Certifying the spin gap of an acyclic C₁₁H₁₃ radical in the Pariser–Parr–Pople model

The molecule is C₁₁H₁₃, with the SMILES [CH2]C(=C)C(=C)C(C=C)=CC=C. Its 11 carbons, numbered in that order, have one π orbital each, and the 10 bonds are 1–2–3, 4–5, 6–7–8, 9–10–11, 2–4, 4–6 and 6–9. The Hamiltonian is H = −t Σ hᵢⱼ + U Σ nᵢ↑nᵢ↓ + Σ Vᵢⱼ(nᵢ − 1)(nⱼ − 1), where hᵢⱼ = Σσ (c†ᵢσ cⱼσ + h.c.) hops along a bond. Here t = 2.4 eV and U = 11.26 eV. The geometry is idealized as flat, with bonds of 1.4 Å and 120° angles; 1–2–4–5, 2–4–6–7, 9–6–7–8, 4–6–9–10 and 6–9–10–11 are trans. The last sum has each pair of atoms once. At r Å apart, Vᵢⱼ is Ohno's form U/√(1 + (Ur/14.4)²) rounded to 0.01 eV, which at the shortest distances gives 7.59 eV at 1.40 Å, 5.25 eV at 2.425 Å and 4.68 eV at 2.80 Å.

For 11 π electrons in this finite lattice model, E(S) is the lowest energy with total spin S. Which spin lies lowest, and by how much?

Bounds are rounded outwards (lower ones down, upper ones up). Gaps and percentages come from the rounded numbers.

The Hückel levels are ±5.2904, ±3.9506, ±3.0282, ±2.0135, ±0.8837 and 0 eV, so 11 free electrons leave an open shell, with one in the orbital at 0 eV. That level is spanned by |1⟩ − |3⟩. Atoms 1, 3, 4, 7, 9 and 11 form one sublattice, against five in the other, so Ovchinnikov's rule suggests S = 1/2. The table has the first four of the six possible spins.

S | multiplets | free electrons | E(S) ≤ (Lanczos vector)
1/2 | 104,544 | −30.33 | −21.382
3/2 | 81,675 | −28.57 | −20.068
5/2 | 24,200 | −24.54 | −17.213
7/2 | 2,904 | −18.48 | −12.860

The trial states suggest Δ = E(3/2) − E(1/2) ≈ 1.314 eV, but a positive lower bound on Δ needs a lower bound on E(3/2) above −21.382 eV. We minimize ⟨H⟩ over moments for which ⟨A†B⟩ is a positive semidefinite matrix, and verify the dual solution in interval arithmetic. The sector enters as ⟨A†Z⟩ = 0 for Z = Σnᵢ − 11 and the total Sᶻ − S and S⁺, which annihilate a multiplet's top state. Moments are averaged over particle–hole conjugation. Rung 0 draws A and B from 1, cᵢσ, nᵢ, nᵢ↑nᵢ↓, cᵢ↑cᵢ↓ and the spins Sᵢ, and each later rung adds a family, all together with adjoints, spin-rotated images and i ↔ j.

rung | added | moments | seconds | E(1/2) ≥ | E(3/2) ≥ | Δ ≥ | Δ ≤
0 | – | 462 and 462 | 0.4 | −30.333 | −28.566 | −7.184 | 10.265
1 | nᵢ↓cᵢ↑ on the 11 atoms | 627 and 627 | 0.6 | −25.070 | −23.667 | −2.285 | 5.002
2 | c†ᵢσ cⱼσ′ and cᵢσ cⱼσ′ on the 10 bonds | 1422 and 1422 | 3.9 | −22.298 | −21.004 | 0.378 | 2.230
3 | Sᶻᵢcⱼ↑ + S⁻ᵢcⱼ↓ on the 10 bonds | 1914 and 1914 | 7.5 | −21.992 | −20.728 | 0.654 | 1.924
4 | nᵢcⱼ↑ on the 10 bonds | 2682 and 2682 | 25 | −21.821 | −20.557 | 0.825 | 1.753
5 | c†ⱼ↓cᵢ↑cᵢ↓ on the 10 bonds | 3714 and 3714 | 54 | −21.743 | −20.466 | 0.916 | 1.675

Rung 2 is the first to prove Δ > 0, and the last bracket is 58% as wide as the expected gap. For the other spins, rung 2 without the condition on S⁺ gives E(S) ≥ −17.963 eV for all S ≥ 5/2. So the ground state is a doublet, as the sublattice count suggested, and these bounds put every other spin at least 0.916 eV higher. The differences of each rung's two lower bounds, 1.403, 1.294, 1.264, 1.264 and 1.277 eV from rung 1 on, are only estimates. At rung 3, a rotation-invariant mixture with only ⟨S²⟩ ≥ 15/4 has 911 moments and gives E(3/2) ≥ −21.979 eV, a loss of 1.251 eV. Keeping Sᶻ = 3/2 but dropping the condition on S⁺ gives −20.729 eV, a loss of 0.001 eV.

Some uncertified moments at rung 5, beside the trial states', are:

moment | S = 1/2, optimum | S = 1/2, trial | S = 3/2, optimum | S = 3/2, trial
⟨Sᶻ₁⟩ | 0.260 | 0.291 | 0.294 | 0.289
⟨Sᶻ₂⟩ | −0.055 | −0.069 | −0.052 | −0.064
⟨Sᶻ₃⟩ | 0.261 | 0.288 | 0.296 | 0.288
⟨Sᶻ₄⟩ | 0.015 | 0.019 | 0.019 | −0.007
⟨Sᶻ₅⟩ | −0.012 | −0.034 | 0.222 | 0.211
⟨Sᶻ₆⟩ | −0.002 | −0.007 | 0.111 | 0.140
⟨Sᶻ₇⟩ | 0.001 | 0.002 | −0.010 | −0.028
⟨Sᶻ₈⟩ | 0.002 | −0.004 | 0.172 | 0.191
⟨h₁₂⟩ | 1.236 | 1.244 | 1.202 | 1.243
⟨h₂₃⟩ | 1.238 | 1.251 | 1.201 | 1.245
⟨h₂₄⟩ | 0.687 | 0.625 | 0.740 | 0.625
⟨h₄₅⟩ | 1.542 | 1.610 | 1.226 | 1.315
⟨h₄₆⟩ | 0.798 | 0.720 | 1.020 | 1.020
⟨h₆₇⟩ | 0.818 | 0.761 | 1.028 | 1.036
⟨h₆₉⟩ | 1.356 | 1.418 | 0.777 | 0.653
⟨h₇₈⟩ | 1.663 | 1.704 | 1.443 | 1.456
electrons per orbital at −2.0135 | 1.899 | 1.902 | 1.817 | 1.858
electrons per orbital at −0.8837 | 1.757 | 1.788 | 1.100 | 1.066
electrons per orbital at 0.0000 | 1.000 | 1.000 | 1.000 | 1.000
electrons per orbital at 0.8837 | 0.243 | 0.212 | 0.900 | 0.934
electrons per orbital at 2.0135 | 0.101 | 0.098 | 0.183 | 0.142

For the plain Hubbard model on the same graph, in units of t, the first rungs give these lower bounds on Δ.

model | E(1/2) ≤ | E(3/2) ≤ | difference | rung 1 | rung 2 | rung 3
Hubbard, U = 1t | −10.255 | −9.667 | 0.588 | 0.440 | 0.458 | 0.524
Hubbard, U = 2t | −8.345 | −7.859 | 0.486 | 0.087 | 0.160 | 0.326
Hubbard, U = 4t | −5.731 | −5.386 | 0.345 | −0.376 | −0.218 | 0.088